A spin glass with local fields on the Cairo pentagonal lattice, repeating every 24 sites

The infinite Cairo pentagonal lattice has sites (0,0), (4,4) of type A and (1,−3), (−3,−1), (3,1), (−1,3) of type B, repeated with periods (8,0) and (0,8), with metric R² = x² + y². Spins σ = ±1 have H = −Σ J σσ′ − Σ η σ, with bonds on the pairs at R² = 8 and those at 10. The couplings have periods (16,0) and (0,16). A cell's sites are a (1,−3), b (9,−3), c (−3,−1), d (5,−1), e (0,0), f (8,0), g (3,1), h (11,1), i (−1,3), j (7,3), k (4,4), l (12,4), m (1,5), n (9,5), o (−3,7), p (5,7), q (0,8), r (8,8), s (3,9), t (11,9), u (−1,11), v (7,11), w (4,12), x (12,12). Two letters name a bond, which may cross into the next cell. Unless listed, J = 1 and η = 0.

Sample 1: J = −1 on bf, jn, ot, pr, qs, rv; η = 1 on a, b, c, p; η = −2 on o, x; η = 2 on f, h, l, s.
Sample 2: J = −1 on au, dg, ps, qs; η = −1 on e, t; η = 1 on d, g, k; η = −2 on a; η = 2 on f, j, r.
Sample 3: J = −1 on au, bx, gk; η = 1 on f; η = −2 on d, h, q, s; η = 2 on n.
Sample 4: J = −1 on ae, bv, jk, km; η = −1 on j, p, v, w; η = 1 on h, l, u, x; η = −2 on d, f, n; η = 2 on e, r.

Bound each sample's ground-state energy per cell, E₀, over all configurations of the infinite lattice.

Per cell, E = −S + 2W, where S is the sum of the strengths |J| and |η|, and W is that sum over the broken (positive) terms. A loop with a negative product of J, or a path [a…b] with a negative product of J and its two end fields, must break one of these terms. If such loops and paths are weighted so that those through each term add to at most its strength, their total weight is at most W. Those tried here repeat no letter, paths have at most 6 terms, and loops must close in the infinite lattice.

Sample 1 has S = 56. Its shortest candidates have 3 terms ([bf], [bx], [cx], [lo]), and the best weights give W ≥ 3. Breaking cx, lo, b in every cell (a single letter is a field) would pay for these, but gives [aux] no break. Allowing up to 4, 5 terms (9, 31 candidates) gives 4, 8.
The certificate puts weight 1 on [cx], [lo], kmqsp, [fjnl]; 1/2 on [bf], [bx], [aux], bvrtx, bfdwv, oquxt, [auqo], [otrp]. So E₀ ≥ −56 + 2·8 = −40.
Setting σ = −1 only on b, n, o, q, r, t, u, x breaks au, bv, cx, ln, lo, mq, ot, b, so W = 8 and E₀ = −40. The shortest loops and paths proved 38% of W. A ground state can break terms with spare strength only at zero density, and here these are ae, aw, ce, ch, df, dg, dw, eg, ei, fh, gk, hl, il, im, jk, nr, pr, rv, sw, vw, f, h, p, s.

Sample 2 has S = 53. Its shortest candidates have 3 terms ([dg], [eg], [rt]), and the best weights give W ≥ 2. Breaking rt, g in every cell would pay for these, but gives [awd] no break. Allowing up to 4, 5 terms (8, 26 candidates) gives 4, 6.
The certificate puts weight 1 on [eg], [rt], [awd], aecxu, prvws, [fdgk]. So E₀ ≥ −53 + 2·6 = −41.
Setting σ = −1 only on a, s breaks ae, aw, dg, sw, e, t, so W = 6 and E₀ = −41. The shortest loops and paths proved 33% of W.

Sample 3 has S = 51. Its shortest candidates have 3 terms ([df], [fh]), and the best weights give W ≥ 1. Breaking f in every cell would pay for these, but gives [hln] no break. Allowing up to 4, 5 terms (3, 14 candidates) gives 2, 6.
The certificate puts weight 1 on [df], [hln], aecxu, bvrtx, egkmi, [nrps]. So E₀ ≥ −51 + 2·6 = −39.
Setting σ = −1 on the whole cell breaks au, bx, gk, f, n, so W = 6 and E₀ = −39. The shortest loops and paths proved 17% of W. Strength is spare on aw, bf, ch, dg, dw, fh, fj, il, jk, jn, kp, lo, mq, oq, ot, qs, qu, sw, vw, d, h, q, s.

Sample 4 has S = 58. Its shortest candidates have 3 terms ([fh], [ln], [nr], [pr], [rv]), and the best weights give W ≥ 4. Breaking fh, ln, r in every cell would pay for these, but gives [dge] no break. Allowing up to 4, 5 terms (18, 62 candidates) gives 8, 10.
The certificate puts weight 1 on [fh], [ln]; 1/2 on [nr], [pr], [rv], [dge], [eau], [fbv], [fbx], [jkp], aecxu, bvrtx, egkmi, kmqsp, [dgkj], [nrtx], [rpsw], [uqsw]. So E₀ ≥ −58 + 2·10 = −38.
Setting σ = −1 only on a, d, f, g, j, k, n, p, r, s, v, w breaks au, bf, eg, fh, jk, ln, qs, rt, r, so W = 10 and E₀ = −38. The shortest loops and paths proved 40% of W. Strength is spare on aw, ce, ch, cx, df, dw, ei, fj, hl, il, im, jn, lo, mq, oq, ot, qu, ux, vw, d, e.

All this took 0.2 s, with the cell's loops and paths already listed.